Four particles with a power-law potential in two dimensions: the lowest level of each permutation symmetry

Four particles of equal mass move in the two-dimensional continuum at zero total momentum, with H = Σpᵢ²/2m + Σv(rᵢⱼ) over 6 pairs and v(r) = r⁶. Units are ħ = m = 1. Functions of their positions are sorted by Young diagrams, from the symmetric [4] to the antisymmetric [1,1,1,1]. Bound the bottom E of the spectrum for each diagram. Which orderings follow?

Bounds and ranges are rounded outwards (lower ends down, upper ends up). Gaps come from the printed numbers.

Pairs. At zero total momentum H is the sum over pairs of ap² + v with a = 2/4 (Hall–Post), so an even pair is above that operator's lowest even level, and an odd pair above its lowest odd one. These are at least 1.551 and 3.745. On average, even pairs outnumber odd ones by the diagram's content, Σ(column − row).
Stars. H is also half the sum, over each choice of a central particle, of the others moving independently around it in ap² + v with a = 1/3 (Lévy-Leblond). They must fill its levels as if each column of the diagram were one kind of fermion. Let Fₙ be the sum of the lowest n states; labels such as 1p count the levels within a partial wave. A column of length n then contributes [(4 − n)Fₙ + nFₙ₋₁]/2. The lowest states are at or above 1.144 (1s) and 2.763 (1p ×2).
diagram | content | even, odd pairs | pairs: E ≥
[4] | 6 | 6, 0 | 9.30
[3,1] | 2 | 4, 2 | 13.69
[2,2] | 0 | 3, 3 | 15.88
[2,1,1] | −2 | 2, 4 | 18.08
[1,1,1,1] | −6 | 0, 6 | 22.47
Stars beat pairs for none of these; for [1,1,1,1] they give 2 F₃ ≥ 13.34.

Upper bounds come from one determinant for each column, a product that has exactly that symmetry because the columns fill nested sets of oscillator orbitals, the lowest being exp(−r²/2s), filled in the order x, y, xx, xy, …. With Q quanta, their internal kinetic energy is (Q + 3)/2s, and their potential energy is a sum of Talmi integrals Iₖ, the means of v in the densities r²ᵏ exp(−r²/2s). As v is convex in r², any tangent α + λr² lies below it, and that solvable problem bounds E from the same side (envelope theory). The gap to the best lower bound is relative to the trial state's kinetic energy.
diagram | Q | ⟨V⟩ | s | E ≤ | envelope: E ≥ | gap
[4] | 0 | 6I₀ | 0.204 | 9.80 | 6.26 | 6.8%
[3,1] | 1 | 4I₀ + 2I₁ | 0.184 | 14.46 | 9.63 | 7.1%
[2,2] | 2 | (11/4)I₀ + (5/2)I₁ + (3/4)I₂ | 0.171 | 19.49 | 13.46 | 25%
[2,1,1] | 2 | 2I₀ + 4I₁ | 0.176 | 18.92 | 13.46 | 5.9%
[1,1,1,1] | 4 | (25/4)I₁ − (5/2)I₂ + (9/4)I₃ | 0.152 | 30.62 | 22.31 | 35%

What follows. The bounds order 9 of the 10 pairs of diagrams, through chains of these steps: [4] is below [3,1]; [3,1] is below [2,2] and [2,1,1]; [2,2] and [2,1,1] are below [1,1,1,1]. The step from [4] to [3,1] costs between 3.8 and 5.2.